Glauber dynamics of the hard-core gas on the kagome lattice

Every site of the kagome lattice (each site has 4 neighbours) has a particle (●) or none (○). A configuration's weight has a factor 0 per bond with both ends occupied and 1/4 per particle. At rate 1 each site is redrawn given the rest. Bound the generator's least nonzero decay rate Δ, for all large periodic systems whose sides are multiples of 6 cells.

All bounds and ranges are rounded outwards (lower limits down, upper ones up). The percentage width comes from the printed bounds.

Dobrushin's bound. A one-site difference between two coupled copies heals at rate 1. It spreads to a neighbour no faster than its influence, the total variation by which it changes that neighbour's law. So Δ ≥ 1 − Σ influence. Throughout, outside neighbours are treated as independent, even if shared or adjacent, which only adds cases. A site's law, as one neighbour (the partner) changes, with one row for each value of its odds:
other neighbours | odds ●:○ without the partner | P(●) if the partner is ●, ○ | influence
●●● | 0:1 | 0, 0 | 0
○○○ | 1:4 | 0, 1/5 | 1/5
Here 1 − (4·1/5) gives Δ ≥ 1/5.

Pairs. Minus the generator is a sum H of projectors hₓ = 1 − (conditional average over site x), which commute unless adjacent, so H² ≥ H + Σ{h,h′} over bonds. Also {h,h′} ≥ −c(h + h′), with c the two sites' maximal correlation given the rest. The largest distinct values:
their odds without each other | joint weights | c²
1:4, 1:4 | [[0,1], [1,4]] | 1²/(1·5·1·5) = 1/25
So the largest c equals the largest influence, and this gains nothing on Dobrushin.

Clusters. A semidefinite program shares the products in H² among the bonds and the connected sets of k sites, so that each set's Σb{h,h′} + Σah is ≥ 0 for every boundary. Then Δ ≥ 1 − Σa, summed over the sets that contain a site.
k | shapes | boundary cases | Δ ≥ (each a constant) | Δ ≥ (each a depends on the neighbours) | unknowns in the latter | seconds
2 | 1 | 2 | 0.199 | 0.199 | 1 | 0.01
3 | 2 | 10 | 0.599 | 0.599 | 7 | 0.01
4 | 2 | 22 | 0.607 | 0.607 | 14 | 0.06
5 | 4 | 69 | 0.627 | 0.627 | 35 | 0.1
Without the positive products of non-neighbours, k = 5 gives 0.599.

Upper bound. Δ ≤ ⟨H²⟩/⟨H⟩ for any test function. Take Σεₓuₓ, with u = 1, 0 on ●, ○ and ε having phases in multiples of π/3 whose differences have mean cosine −1/2 (averaging over the pattern's symmetric images gives every such bond that mean). With dₓ = hₓuₓ, the ratio is 1 + 2Σ_bonds Re(ε*ε′)⟨dd′⟩/Σ_sites |ε|²⟨d²⟩. Each average lies between its extremes over all boundary conditions of a surrounding patch:
patch | ⟨d²⟩ | ⟨dd′⟩ | Δ ≤
7 sites (0.01 s) | 0.079 to 0.142 | 0.0112 to 0.0267 | 0.843
10 sites (0.01 s) | 0.079 to 0.127 | 0.0112 to 0.0241 | 0.824
14 sites (0.02 s) | 0.0799 to 0.0987 | 0.0112 to 0.0188 | 0.774
20 sites (0.3 s) | 0.0876 to 0.0974 | 0.0117 to 0.0146 | 0.760
Per cell, the last is 1 + (−6·0.0117)/(3·0.0974). So 0.627 ≤ Δ ≤ 0.760, a width of 18% of the upper bound.